Local-energy lower bounds in the ¹S sector of (μ⁻, μ⁻, ⁴He)

Particles 1 and 2 are muons of mass 1, and 3 is a ⁴He nucleus of mass 35.28, idealized as nonrelativistic point charges in continuous space. With ħ, e and the muon's mass set to 1,
H = p₁²/2 + p₂²/2 + p₃²/70.56 − 2/r₁ − 2/r₂ + 1/r₁₂,
where r₁ and r₂ are measured from particle 3 and p₃ = −p₁ − p₂.
The ¹S sector has L = 0, even parity and symmetry in the positions of 1 and 2. Its continuum starts at E∞ = −1.94487320…, the 1s energy of (μ⁻, ⁴He), whose reduced mass is about 0.9724. Bound the bottom E₁ of its spectrum from below without knowing any higher level, with gaps relative to the binding energy B = E∞ − E₁.

Bounds and the final range are rounded outwards (lower ends down, upper ends up). Gaps come from the printed numbers.

Barta's inequality. Take φ = exp(−S), which needn't be normalizable. Writing ψ = φf gives ⟨H⟩ = ∫ |φ|² Σᵢ|∇ᵢf|²/(2mᵢ) + ⟨Hφ/φ⟩, so E₁ is at least the infimum of the local energy Hφ/φ = V + Σᵢ(ΔᵢS − |∇ᵢS|²)/(2mᵢ). The poles of the potential V cancel if S's slope in each distance is exactly that pair's reduced mass times its attraction, here (882/907) × 2 and −0.5 × 1. That gives S₀ ≈ 1.94487r₁ + 1.94487r₂ − 0.5r₁₂ and, with θᵢ the angle at particle i,
Hφ/φ ≈ −4.140 + 0.972 cos θ₁ + 0.972 cos θ₂ − 0.107 cos θ₃.
This is least on a straight line, since a stationary triangle would need all three cosines' coefficients to share a strict sign. With particle 1, 2 or 3 in the middle it is −4.247, −4.247 or −2.089, so E₁ ≥ −4.25. Dropping the repulsion and p₃² gives −4, which is better. From above, 145 Hylleraas terms give E₁ ≤ −2.81976, which sets the scale B ≈ 0.8749.

Cubic corrections. Take S = S₀ + P/(ℓ² + r₁² + r₂²) with ℓ = 2, where the cubic P leaves those slopes unchanged wherever two particles meet. Hφ/φ is concave in P, so the best P solves a convex problem. Its terms were dropped one at a time, always the one least missed on a sample of triangles. The table admits them in the reverse order, and gives the best bound so far:
term added | E₁ ≥ | gap/B
(r₁ + r₂)(r₁r₂ − r₁₂²) | −4.25 | 1.6
r₁₂² | −3.816 | 1.1
(r₁³ + r₂³) | −3.406 | 0.67
r₁₂³ | −3.386 | 0.65
[r₁r₂(r₁ + r₂ − r₁₂) + r₁₂(r₁² + r₂²)/2] | −3.24 | 0.48
(r₁² + r₂²) | −3.213 | 0.45
With all the terms, ℓ = 0.4 gives −3.317, ℓ = 0.8 gives −3.24 and ℓ = 4 gives −3.312.

Certificates. Clearing denominators turns Hφ/φ − E into a polynomial of degree 11, and its Bernstein coefficients are checked to be nonnegative on boxes of size and shape that cover all triangles, however large. With P's coefficients rounded, which can cost a little,
P = 0.5r₁₂² − 0.22(r₁ + r₂)(r₁r₂ − r₁₂²) proves E₁ ≥ −3.84;
P = 0.69r₁₂² − 0.33(r₁³ + r₂³) − 0.11(r₁ + r₂)(r₁r₂ − r₁₂²) proves E₁ ≥ −3.412;
P = 0.74r₁₂² − 0.85(r₁³ + r₂³) − 0.36r₁₂³ − 0.47(r₁ + r₂)(r₁r₂ − r₁₂²) + 0.65[r₁r₂(r₁ + r₂ − r₁₂) + r₁₂(r₁² + r₂²)/2] proves E₁ ≥ −3.242. On a few triangles, the local energy of S₀ compares as follows with that for the last P, whose three parts use the unrounded slopes:
r₁, r₂, r₁₂ | Hφ/φ for S₀ | S's three slopes | V | terms linear in S | quadratic term | Hφ/φ
0.7, 1.4, 0.7 | −4.25 | 1.89, 1.42, −0.183 | −2.86 | 3.28 | −3.08 | −2.66
0.7, 1.4, 2.1 | −2.09 | 1.95, 1.55, −0.0892 | −3.810 | 3.583 | −2.807 | −3.034
0.7, 3.5, 2.8 | −4.25 | 2.04, 1.02, 0.0543 | −3.07 | 3.33 | −2.69 | −2.43
0.7, 3.5, 4.2 | −2.09 | 2.11, 1.16, −0.124 | −3.19 | 3.35 | −2.52 | −2.36
1.4, 2.1, 2.8 | −2.59 | 1.80, 1.36, −0.0132 | −2.02 | 1.58 | −2.57 | −3.01
2.1, 2.8, 3.5 | −2.78 | 1.71, 1.32, 0.00648 | −1.38 | 0.99 | −2.42 | −2.81

What holds the cubic bound down at ℓ = 2. The dual optimum (uncertified) is a distribution over the triangles where Hφ/φ is least, here with r₁ ≤ r₂. Each row merges nearby triangles and shows the heaviest:
weight | r₁, r₂, r₁₂
53% | 1.14, 1.15, 1.97
33% | 0.325, 0.584, 0.259 (flat)
14% | infinitely large, as ≈ 0 : 1.00 : 1.00 (flat)
< 1% | all others

Higher degrees. Take S = S₀ + P/(ℓ² + r₁² + r₂²)ⁿ, with P of degree 2n + 1 and ℓ from a coarse scan:
n | coefficients | ℓ | E₁ ≥ | gap/B | seconds
1 | 6 | 2 | −3.213 | 0.45 | 0.5
2 | 23 | 1 | −2.8876 | 0.078 | 2
3 | 55 | 0.8 | −2.8351 | 0.018 | 9
4 | 106 | 1 | −2.82253 | 0.0032 | 40
So −2.82253 ≤ E₁ ≤ −2.81976. The binding energy lies between 0.87488 and 0.87766.